18 strictly correlated electrons in a three-dimensional harmonic dot

In continuous three-dimensional space, 18 electrons have the angle-averaged density ρ of oscillator orbitals of unit length. By radial nodes and angular momentum, the occupations are 2 in (0, 0), 6 in (0, 1), 2 in (1, 0) and 8 in (0, 2). Pairs at distance d repel with w = 1/d. V is the least mean repulsion of any plan, a joint distribution of the 18 positions with density ρ.

Bounds on V and on integrals are rounded outwards (lower ones down, upper ones up), and percentages come from the printed numbers unless stated otherwise. The tangent's constant term is rounded down.

For a closed-form bound, project each position stereographically to a unit vector X in four dimensions, with r = 1.5 on the equator. Then 1/d = cc′/|X − X′| for c² = 3/(2.25 + r²). By its tangent in |X − X′|² near 1.45², 1/|X − X′| is at least 0.7064 + 0.328 X·X′. The pair sums are squares of Σc and ΣcX less self-terms, and a mean square is at least the squared mean. With ∫ρc ≥ 14.35, ∫ρc² ≤ 11.83 and |∫ρcX| ≥ 0.67, this gives V ≥ ½[0.7064(14.35² − 11.83) + 0.328(0.67² − 11.83)] ≥ 66.6.

Upper bounds. The mean number N(r) within r is 1, 2, … at r = 0.692, 0.898, 1.05, 1.17, 1.27, 1.37, 1.45, 1.54, 1.62, 1.70, 1.78, 1.87, 1.96, 2.06, 2.17, 2.32, 2.54. Cut ρ into 1800 thin shells of equal weight, deal them into 100 equally likely configurations, optimize each one's angles and rotate it at random. Placing electrons at N(r) = t, 1 + t, 2 + t, … for 0 < t < 1 gives V ≤ 72.800, the zigzag t, 2 − t, 2 + t, 4 − t, 4 + t, … gives 72.745, and annealing the deal gives 72.722 (10 s).

Lower bounds. Suppose w ≥ g = u(r) + u(r′) + Σ_{l≤L} K_l(r, r′) P_l(cos θ) at all radii and mutual angles θ, where each kernel K_l is positive semidefinite. Summed over all pairs and self-pairs, its term is a sum of squared multipole moments, which average at least those of ρ (zero for l > 0). So V ≥ 17∫ρu + ½∬ρρK₀ − ½Σ∫ρK_l(r, r). A semidefinite program finds g in 20 radial splines, and interval arithmetic checks it everywhere, lowering it slightly where needed. Gaps to the best plan are relative to its repulsion:
L | unknowns | V ≥ | gap | time | g at r = r′ = 1.6
0 | 210 | 50.615 | 30% | 5 s | 0.312
1 | 420 | 66.924 | 8.0% | 10 s | 0.441 + 0.193 cos θ
2 | 630 | 70.539 | 3.0% | 11 s | 0.482 + 0.259 cos θ + 0.089 P₂
3 | 840 | 72.201 | 0.72% | 11 s | 0.511 + 0.316 cos θ + 0.156 P₂ + 0.060 P₃
4 | 1050 | 72.580 | 0.20% | 14 s | 0.525 + 0.343 cos θ + 0.194 P₂ + 0.090 P₃ + 0.027 P₄
6 | 1470 | 72.648 | 0.10% | 19 s | 0.532 + 0.359 cos θ + 0.215 P₂ + 0.110 P₃ + 0.043 P₄ + 0.010 P₅
8 | 1890 | 72.650 | 0.099% | 30 s | 0.532 + 0.358 cos θ + 0.214 P₂ + 0.109 P₃ + 0.043 P₄ + 0.010 P₅
Terms of g under 0.0005 in size are left out.

So 72.650 ≤ V ≤ 72.722. What follows is uncertified. In the best plan, multipole fluctuations account for 8% of the unrounded gap (l = 2), 5% (l = 3), 5% (l = 4) and 6% (l = 5). The rest is any other l, w − g on the plan's pairs, and discretization.

The bound's derivative approximates the Kantorovich potential v = δV/δρ; a trap −v would balance the repulsion. The last three columns are averages over the best plan, for an electron at r and for the count within r:
r | N(r) | ρ | v − v(2.9) | r² × outward force | distance to nearest neighbour | count's variance
0.39 | 0.21 | 0.78 | 5.75 | 0.18 | 1.2 | 0.2
0.57 | 0.59 | 0.70 | 5.51 | 0.51 | 1.2 | 0.2
0.97 | 2.45 | 0.57 | 4.72 | 2.23 | 1.3 | 0.7
1.2 | 4.30 | 0.52 | 4.13 | 3.86 | 1.3 | 0.5
1.4 | 6.39 | 0.46 | 3.58 | 5.55 | 1.3 | 0.5
1.5 | 7.57 | 0.43 | 3.30 | 6.42 | 1.4 | 0.8
1.7 | 10.03 | 0.34 | 2.73 | 8.11 | 1.4 | 1.5
1.8 | 11.24 | 0.29 | 2.45 | 8.91 | 1.4 | 2.2
2 | 13.45 | 0.20 | 1.92 | 10.32 | 1.5 | 0.8
2.2 | 15.20 | 0.12 | 1.42 | 11.53 | 1.6 | 1.2
2.7 | 17.45 | 0.023 | 0.357 | 13.66 | 1.8 | 0.2
2.9 | 17.75 | 0.010 | 0 | 14.27 | 2.0 | 0.2

How closely the rounded series for g follow w at r = r′ = 1.6 (rounded and not yet lowered, they can slightly exceed it):
θ | w | L = 1 | L = 2 | L = 4 | L = 8
15° | 2.394 | 0.627 | 0.812 | 1.122 | 1.193
30° | 1.207 | 0.608 | 0.762 | 0.973 | 1.010
45° | 0.817 | 0.577 | 0.687 | 0.789 | 0.798
60° | 0.625 | 0.538 | 0.600 | 0.625 | 0.625
75° | 0.513 | 0.491 | 0.513 | 0.509 | 0.511
90° | 0.442 | 0.441 | 0.438 | 0.438 | 0.441
105° | 0.394 | 0.391 | 0.379 | 0.394 | 0.394
120° | 0.361 | 0.345 | 0.341 | 0.361 | 0.361
150° | 0.324 | 0.274 | 0.313 | 0.321 | 0.324
180° | 0.312 | 0.248 | 0.312 | 0.313 | 0.312

Each program's dual is a relaxed pair distribution. In any plan 18 + 2⟨Σ_{i<j} P_l(cos θ)⟩ is a mean square, but these distributions need to keep it nonnegative only for l ≤ L:
l | L = 1 | L = 2 | L = 4 | L = 8 | plan
1 | 0.3 | 0.03 | 0.1 | 0.1 | 0.1
2 | −131 | 1.5 | 0.2 | 0.2 | 0.3
3 | 44 | −128 | 4 | 4 | 4
4 | 124 | 125 | 2.5 | 4 | 3.0
5 | −12 | 10 | −36 | 1.0 | 1.2
6 | −63 | 96 | 102 | 40 | 42